Bounds on ground-state correlations in the ionic Hubbard model on a chain with pentagons and five sites per cell at n = 1

Spin-½ electrons move on an infinite one-dimensional lattice with sites A, B, C, D and E in each cell. Each cell's bonds, with the far end's cell offset in brackets, are of four types:
  α: A–B, B–E
  β: B–D, C–B(1)
  γ: C–D
  δ: D–C(1)
Coordination numbers are 1 for A and E, 4 for B, and 3 for C and D.

  H = −Σ_bonds t T_ij + Σ_sites [U d_i + ε n_i],

with T_ij = Σ_σ (c†_iσ c_jσ + h.c.), n_i = n_i↑ + n_i↓ and d_i = n_i↑ n_i↓. Here t = 1 and U = 1; ε = −1 on A and E; ε = 1 on B, C and D. There is n = 1 electron per site, and e is the ground-state energy per site. What can be proved about ⟨d(C0)⟩ and ⟨n(B0)⟩ and about other local means, in any ground state averaged over the translations and point symmetries of H? Sites are named by position, so B1 is site B of cell 1.

Bounds and proved ranges are rounded outwards (lower ends down, upper ends up). Percentages and ratios come from the printed numbers.

Averaging also over spin rotations changes none of the means bounded here. The state's expectation values (moments) have the given density, and obey four more kinds of constraint. Minimizing and maximizing a mean over all symmetric moments that do so is a semidefinite program, whose dual certifies the range.

Positivity: ⟨O†O⟩ ≥ 0 for every O on one bond, and for all linear combinations of the following. Operators are taken from windows: those of radius 0 and 1, counted in bonds, around the sites C0 D0 A1 B1 C1 D1 hold 6 and 11 sites. The largest supplies c_i; b_i. That of radius 0 supplies S_i; {n_i, n_i²}; c_i c_i; c†_i c_j; c_i c_j; ñ_i c_j; S_i c_j; c†_i c_j c_j; S_i S_j. Here a pair i, j is a bond; ñ_i = n_i − 1; b_iσ = (2n_i,−σ − 1)c_iσ; S is the spin. Adjoints and all spin components are included. These involve 719 moments and give e ≥ −1.0564.

Energy: a ground state lies below every trial state. Uncorrelated sites, filled at random so as to minimize just the on-site terms, have energy −0.2. A Hartree–Fock state with no appreciable local spins and about equal densities on equivalent sites gives e ≤ −1.0230. Matrix-product states of bond dimension 16, 40 and 100 give e ≤ −0.9898, −1.0189 and −1.0273. So the moments' energy is held below −1.0273.

Stationarity: ⟨[H, O]⟩ = 0 for every number-conserving O. A search among O of low degree gave 27 independent equations with no new moments, raising the bound to −1.0528. Of six simple examples, the three most violated without stationarity follow. We write P_ij = c†_i↑ c†_i↓ c_j↓ c_j↑ + h.c., X_ij = Σ_σ (c†_iσ c_jσ + h.c.) n_i,−σ, Y_ij = Σ_σ (c†_iσ c_jσ + h.c.)(n_i,−σ − n_j,−σ)², S_ij = ½ c†_i σ c_j + h.c. (σ being the Pauli matrices) and R_kij = c†_k↑ c†_k↓ (c_i↓ c_j↑ + c_j↓ c_i↑) + h.c.
O = Σ_σ n_i,−σ c†_iσ c_jσ − h.c., with i = D0, j = C0, gives after merging equivalent terms
  4⟨d(C0)⟩ + ⟨X(C0,B0)⟩ − ⟨n(C0) n(D0)⟩ + 4⟨S(C0)·S(D0)⟩ + 2⟨P(C0,D0)⟩ + 0.5⟨Y(C0,D0)⟩ + ⟨X(C0,C1)⟩ − 0.5⟨n(D0) T(B0,C0)⟩ + 2⟨S(D0)·S(B0,C0)⟩ + ⟨R(D0,B0,C0)⟩ − 0.5⟨n(D0) T(C0,C1)⟩ + 2⟨S(D0)·S(C0,C1)⟩ + ⟨R(D0,C0,C1)⟩ = 0.
From the best trial state's unrounded means these terms are about 0.19, 0.04, −0.17, −0.24, 0.11, 0.16, 0.12, 0.01, −0.17, 0.10, −0.05, −0.24 and 0.14, which cancel to two decimals. Without stationarity, the moments found at the lowest and highest ⟨d(C0)⟩ make it −0.34 and 0.48.
O = Σ_σ c†_iσ c_jσ − h.c., with i = D1, j = B1, gives after merging equivalent terms
  −2⟨n(B1)⟩ + 2⟨n(C1)⟩ + 2⟨T(A1,D1)⟩ − ⟨T(B1,C1)⟩ − ⟨X(B1,D1)⟩ + ⟨X(D1,B1)⟩ − ⟨T(B1,C2)⟩ + ⟨T(C0,D1)⟩ = 0.
From the best trial state's unrounded means these terms are about −1.30, 1.00, 0.28, −0.19, −0.17, 0.13, −0.14 and 0.38, with sum −0.01. Without stationarity, the moments found at the lowest and highest ⟨d(C0)⟩ make it −0.28 and 0.45.
O = Σ_σ n_i,−σ c†_iσ c_jσ − h.c., with i = D1, j = B1, gives after merging equivalent terms
  4⟨d(C1)⟩ + 2⟨X(D1,A1)⟩ − ⟨n(B1) n(D1)⟩ + 4⟨S(B1)·S(D1)⟩ + 2⟨P(B1,D1)⟩ − 0.5⟨X(B1,D1)⟩ + 0.5⟨X(D1,B1)⟩ + 0.5⟨Y(B1,D1)⟩ + ⟨X(C0,D1)⟩ − 0.5⟨n(D1) T(B1,C1)⟩ + 2⟨S(D1)·S(B1,C1)⟩ + ⟨R(D1,B1,C1)⟩ − 0.5⟨n(D1) T(B1,C2)⟩ + 2⟨S(D1)·S(B1,C2)⟩ + ⟨R(D1,B1,C2)⟩ = 0.
Without stationarity, the moments found at the lowest and highest ⟨d(C0)⟩ make it −0.25 and 0.38.

Stability: the state is a ground state of H − μN for some chemical potential μ, so ⟨O†[H − μN, O]⟩ ≥ 0. This is imposed for linear combinations of one-site operators from the window of radius 0. Since μ is unknown, they have to conserve N. For Hermitian O it is the sum rule ⟨[O, [H, O]]⟩ ≥ 0:
  O = d(C1) gives ⟨X(C1,D1)⟩ + ⟨X(C1,B2)⟩ + ⟨X(D0,C1)⟩ ≥ 0;
  O = n(C1) gives ⟨T(C1,D1)⟩ + ⟨T(C1,B2)⟩ + ⟨T(D0,C1)⟩ ≥ 0.

The table has the proved ranges as constraints are added, and then as some are weakened again.
constraints | ⟨d(C0)⟩ | ⟨n(B0)⟩ | seconds
single bonds and energy | 0.000 to 0.563 | 0.035 to 1.701 | 0.1
positivity and energy | 0.006 to 0.147 | 0.420 to 0.906 | 2
+ stationarity | 0.012 to 0.127 | 0.599 to 0.707 | 2
+ stability | 0.012 to 0.127 | 0.599 to 0.707 | 2
no energy ceiling | 0.000 to 0.806 | 0.000 to 1.956 | 2
no energy ceiling and no stability | 0.000 to 0.899 | 0.000 to 2.000 | 2
For ⟨d(C0)⟩, stationarity narrows the range by 18%. With no ceiling it is 7.0 times as wide, and there stability cuts 10% of the range. For ⟨n(B0)⟩, stationarity narrows the range by 78%. With no ceiling it is 18 times as wide.

With all constraints, the proved ranges are these, beside uncertified values.
mean | bonds apart | proved range | best trial state | mean field
⟨n(B0)⟩ | 0 | 0.599 to 0.707 | 0.651 | 0.633
⟨n(C0)⟩ | 0 | 0.447 to 0.748 | 0.499 | 0.492
⟨n(A0)⟩ | 0 | 1.424 to 1.724 | 1.675 | 1.691
⟨d(C0)⟩ | 0 | 0.012 to 0.127 | 0.047 | 0.061
⟨d(B0)⟩ | 0 | 0.063 to 0.125 | 0.090 | 0.100
⟨d(A0)⟩ | 0 | 0.448 to 0.739 | 0.691 | 0.715
⟨T(A0,B0)⟩ | 1 | 0.979 to 1.209 | 1.162 | 1.155
⟨T(D0,C1)⟩ | 1 | 0.653 to 1.172 | 0.772 | 0.780
⟨T(C0,B1)⟩ | 1 | 0.467 to 0.744 | 0.560 | 0.561
⟨T(C0,D0)⟩ | 1 | 0.614 to 1.147 | 0.787 | 0.791
⟨S(A0)·S(B0)⟩ | 1 | −0.189 to −0.083 | −0.140 | −0.125
⟨S(C0)·S(B1)⟩ | 1 | −0.118 to 0.029 | −0.031 | −0.029
⟨S(C0)·S(D0)⟩ | 1 | −0.205 to 0.021 | −0.061 | −0.059
⟨S(D0)·S(C1)⟩ | 1 | −0.225 to 0.024 | −0.059 | −0.057
⟨n(C0) n(B1)⟩ | 1 | 0.181 to 0.511 | 0.288 | 0.272
⟨n(D0) n(C1)⟩ | 1 | 0.025 to 0.491 | 0.177 | 0.166

The sign of the spin correlation is antiferromagnetic for ⟨S(A0)·S(B0)⟩, and left open for ⟨S(C0)·S(B1)⟩, ⟨S(C0)·S(D0)⟩ and ⟨S(D0)·S(C1)⟩. The ranges prove, for instance, ⟨n(A0)⟩ > ⟨n(B0)⟩, ⟨n(A0)⟩ > ⟨n(C0)⟩, ⟨d(A0)⟩ > ⟨d(C0)⟩ and ⟨d(A0)⟩ > ⟨d(B0)⟩. They exclude none of the mean-field values. The energy itself is known to 3.1% of the 0.8273 gained over the uncorrelated sites: −1.0528 ≤ e ≤ −1.0273.